The best order of 6 unequal parallel dipoles in a linear harmonic trap

6 classical particles move on the x axis: 3 of kind A (moment q = 2, trap energy x²), 2 of kind B (moment q = 3, trap energy 1.5x²) and 1 of kind C (moment q = 9, trap energy 4.5x²). A pair at distance r adds qq′/r³. Find the order in the ground state, and enclose its energy E₀.

Bounds, including the cost of other orders, are rounded outwards (lower ones down, upper ones up), and the closest rival's energy down and its slack up. Percentages come from the printed bounds.

Clusters first. Write each trap energy as kx²/2. The k total 21, so Lagrange's identity bounds the trap energy below by Σ_pairs kk′r²/42, and each pair can be minimized alone.
pair | number | energy | best r | minimum
AA | 3 | (2/21)r² + 4/r³ | 2.29 | 0.8325
AB | 6 | (1/7)r² + 6/r³ | 2.29 | 1.2488
AC | 3 | (3/7)r² + 18/r³ | 2.29 | 3.7463
BB | 1 | (3/14)r² + 9/r³ | 2.29 | 1.8732
BC | 2 | (9/14)r² + 27/r³ | 2.29 | 5.6195
So E₀ ≥ 34.34. The sum of a triple's three such pair energies has the minimum (certified as below) AAA 3.298 (×1), ABA 4.221 (×6), ACA 9.394 (×3), ABB 5.637 (×3), ACB 12.177 (×6), BCB 15.396 (×1). Each pair lies in 4 triples, and dividing the total by 4 gives E₀ ≥ 40.54. The 15 clusters of 4, divided by 6, give 48.73. The 6 clusters of 5, divided by 4, give 55.33.

In a fixed order each pair energy is convex in x′ − x, so it lies above its tangent at trial positions, a constant force 3qq′/r⁴. The particles then decouple. With G the net force on one from the others, minimizing kx²/2 − Gx gives E ≥ E_trial − Σ (kx − G)²/(2k) for that whole order. Take AABCBA at −3.56, −2.38, −1.22, 0.34, 1.97, 3.29. For each later particle, a row gives the distance, the pair energy and the force on that particle.
A₁ | 1.18, 2.43452, 6.189 | 2.34, 0.46828, 0.6 | 3.9, 0.30344, 0.233 | 5.53, 0.03548, 0.019 | 6.85, 0.01244, 0.005
A₂ | 1.16, 3.84395, 9.941 | 2.72, 0.89447, 0.987 | 4.35, 0.07289, 0.05 | 5.67, 0.02194, 0.012
B₃ | 1.56, 7.11197, 13.677 | 3.19, 0.27725, 0.261 | 4.51, 0.06541, 0.044
C₄ | 1.63, 6.23449, 11.475 | 2.95, 0.70114, 0.713
B₅ | 1.32, 2.60873, 5.929
particle | G | kx | slack
A₁ | −7.046 | −7.12 | 0.0014
A₂ | −4.801 | −4.76 | 0.00042
B₃ | −3.441 | −3.66 | 0.0080
C₄ | 2.709 | 3.06 | 0.0068
B₅ | 5.876 | 5.91 | 0.00019
A₆ | 6.703 | 6.58 | 0.0038
The rows' pair energies sum to 3.25416 + 4.83325 + 7.45463 + 6.93563 + 2.60873, and the trap adds 37.73625. The minimum for AABCBA is therefore in [62.802, 62.823].

trial for AABCBA | lower | upper | gap/E₀
equal spacing 1.4 from −3.8, matched to the equilibrium | 6 | 66 | 96%
equilibrium rounded to 0.1 | 58.8 | 63.0 | 6.7%
equilibrium rounded to 0.01 | 62.802 | 62.823 | 0.033%
equilibrium rounded to 0.001 | 62.821234 | 62.821286 | 8.3×10⁻⁵%
Measured from the final upper bound, the cluster bounds leave 45%, 35%, 22% and 12%.

The closest rival, AACBBA, taken at −3.34, −2.14, −0.6, 0.94, 2.18, 3.48, has the unbalanced forces −0.144, 0.202, 0.007, −0.018, 0.005, −0.013, so it can't go below its energy less its slack, 63.196 − 0.016 = 63.18. Certifying all 30 orders (up to reflection) at their equilibria, in interval arithmetic, took 0.05 s. The table has the lowest 14 and the highest two.
rank | order | spacings | E, at least
1 | AABCBA | 1.18, 1.16, 1.55, 1.63, 1.33 | 62.821282
2 | AACBBA | 1.21, 1.54, 1.54, 1.24, 1.30 | 63.196
3 | ABACBA | 1.30, 1.13, 1.42, 1.63, 1.32 | 63.386
4 | AABCAB | 1.18, 1.16, 1.55, 1.49, 1.24 | 64.00
5 | AAACBB | 1.17, 1.05, 1.44, 1.59, 1.36 | 64.15
6 | ABACAB | 1.29, 1.13, 1.42, 1.49, 1.24 | 64.57
7 | AACBAB | 1.21, 1.54, 1.53, 1.12, 1.21 | 64.67
8 | ABCAAB | 1.32, 1.63, 1.41, 1.02, 1.20 | 64.93
9 | AACABB | 1.20, 1.53, 1.40, 1.10, 1.33 | 65.09
10 | BAACAB | 1.20, 1.02, 1.41, 1.49, 1.24 | 66.13
11 | AABBCA | 1.16, 1.14, 1.18, 1.51, 1.75 | 66.41
12 | AAABCB | 1.16, 1.03, 1.08, 1.51, 1.78 | 66.93
13 | AABACB | 1.16, 1.13, 1.07, 1.38, 1.78 | 67.03
14 | ABABCA | 1.28, 1.10, 1.07, 1.51, 1.74 | 67.30
29 | BAAABC | 1.17, 0.98, 0.94, 1.03, 1.50 | 77.19
30 | BBAAAC | 1.29, 1.05, 0.93, 0.93, 1.36 | 78.06
The first equilibrium's energy is at most 62.821283. So 62.821282 ≤ E₀ ≤ 62.821283, and the ground state is AABCBA. Any inequivalent order costs at least 0.37 more, about 0.59% of E₀.